Quenched free energy of a disordered hard-core gas with second-neighbour attraction

No two neighbouring sites of an infinite chain may both be occupied. A step adds a site, with weight u if occupied, times x if it and the site two back both are. Steps are independently of type A with u = 1 or B with u = 2, equally likely, and x = 2 throughout. Bound γ = lim ⟨ln Z⟩/N = −βf per step.

Bounds are rounded outwards (lower ones down, upper ones up), and the gaps between them come from the printed numbers.

The state is the last two sites, 00, 01 or 10. From the old state (row) to the new (column), the transfer matrices are A = [1 1 0; 0 0 1; 1 2 0] and B = [1 2 0; 0 0 1; 1 4 0].

By Jensen, averaging Z itself bounds γ from above: (1/2)A + (1/2)B = [2 3 0; 0 0 2; 2 6 0]/2 has the characteristic polynomial 2λ³ − 2λ² − 6λ + 3 and top eigenvalue 2.0915, so γ ≤ 0.7379. Multiplying each type's matrix by some c > 0 only adds ⟨ln c⟩ to γ, but can improve this annealed bound (Morita). Annealing shifts the types' frequencies to 0.436 and 0.564, and c = (4, 3) counters that. It gives [7 10 0; 0 0 7; 7 20 0]/2, with eigenvalue 7.1849, and subtracting (1/2) ln 4 + (1/2) ln 3 leaves γ ≤ 0.7296. Such weights on runs of 2, 3 and 4 steps give 0.72931, 0.72923 and 0.72919. From below, ln Z is convex in the entries' logarithms, so each entry may be replaced by its geometric mean: [1 1.4142 0; 0 0 1; 1 2.8284 0] has eigenvalue 2.0449, and γ ≥ 0.7153.

End the product of matrices with the column e = (3, 2, 4), which doesn't change γ. A step M after the k steps W multiplies Z by a weighted mean of the ratios of WMe's components to We's, whatever came earlier. So the mean logarithms of the least and greatest ratio bound γ.
k = 0: Ae = (5, 4, 7): 5/3 to 2; Be = (7, 4, 11): 2 to 11/4. So (1/2) ln(5/3) + (1/2) ln 2 ≤ γ ≤ (1/2) ln 2 + (1/2) ln(11/4), or 0.601 ≤ γ ≤ 0.853.
k = 1: AAe = (9, 7, 13): 7/4 to 13/7; ABe = (11, 11, 15): 15/7 to 11/4; BAe = (13, 7, 21): 7/4 to 21/11; BBe = (15, 11, 23): 23/11 to 11/4. So (1/2) ln(7/4) + (1/4) ln(15/7) + (1/4) ln(23/11) ≤ γ ≤ (1/4) ln(13/7) + (1/2) ln(11/4) + (1/4) ln(21/11), or 0.654 ≤ γ ≤ 0.823.
k = 2: AAAe = (16, 13, 23): 23/13 to 13/7; AABe = (22, 15, 33): 15/7 to 33/13; ABAe = (20, 21, 27): 9/5 to 21/11; ABBe = (26, 23, 37): 23/11 to 37/15; BAAe = (23, 13, 37): 37/21 to 13/7; BABe = (33, 15, 55): 15/7 to 55/21; BBAe = (27, 21, 41): 41/23 to 21/11; BBBe = (37, 23, 59): 23/11 to 59/23. So 0.662 ≤ γ ≤ 0.784.
k = 3: AAAAe = (29, 23, 42): 23/13 to 42/23; AAABe = (37, 33, 52): 52/23 to 33/13; AABAe = (41, 27, 62): 9/5 to 62/33; AABBe = (49, 37, 72): 24/11 to 37/15; ABAAe = (36, 37, 49): 37/21 to 49/27; ABABe = (48, 55, 63): 7/3 to 55/21; ABBAe = (48, 41, 69): 41/23 to 69/37; ABBBe = (60, 59, 83): 83/37 to 59/23; BAAAe = (42, 23, 68): 23/13 to 68/37; BAABe = (52, 33, 82): 82/37 to 33/13; BABAe = (62, 27, 104): 9/5 to 104/55; BABBe = (72, 37, 118): 118/55 to 37/15; BBAAe = (49, 37, 75): 37/21 to 75/41; BBABe = (63, 55, 93): 93/41 to 55/21; BBBAe = (69, 41, 111): 41/23 to 111/59; BBBBe = (83, 59, 129): 129/59 to 59/23. So 0.688 ≤ γ ≤ 0.776.

Gaps are relative to the plain annealed bound's excess over the last row's midpoint, 0.0088.
k | sequences | γ ≥ | γ ≤ | gap | time
3 | 16 | 0.688 | 0.776 | 1000% | <0.01 s
4 | 32 | 0.694 | 0.758 | 727% | <0.01 s
5 | 64 | 0.708 | 0.754 | 523% | <0.01 s
6 | 128 | 0.711 | 0.745 | 386% | <0.01 s
7 | 256 | 0.718 | 0.742 | 273% | <0.01 s
8 | 512 | 0.719 | 0.737 | 205% | <0.01 s
10 | 2,048 | 0.7243 | 0.7332 | 101% | <0.01 s
12 | 8,192 | 0.7266 | 0.7313 | 53% | 0.04 s
14 | 32,768 | 0.7278 | 0.7303 | 28% | 0.1 s
16 | 131,072 | 0.7284 | 0.7298 | 16% | 0.7 s
18 | 524,288 | 0.72878 | 0.72944 | 7.5% | 3 s

The periodic chain AB = [1 2 1; 1 4 0; 1 2 2] grows at 0.7834 per step, above γ. Long pure stretches, with eigenvalues 1.8019 and 2.3429, give 0.7201, below γ.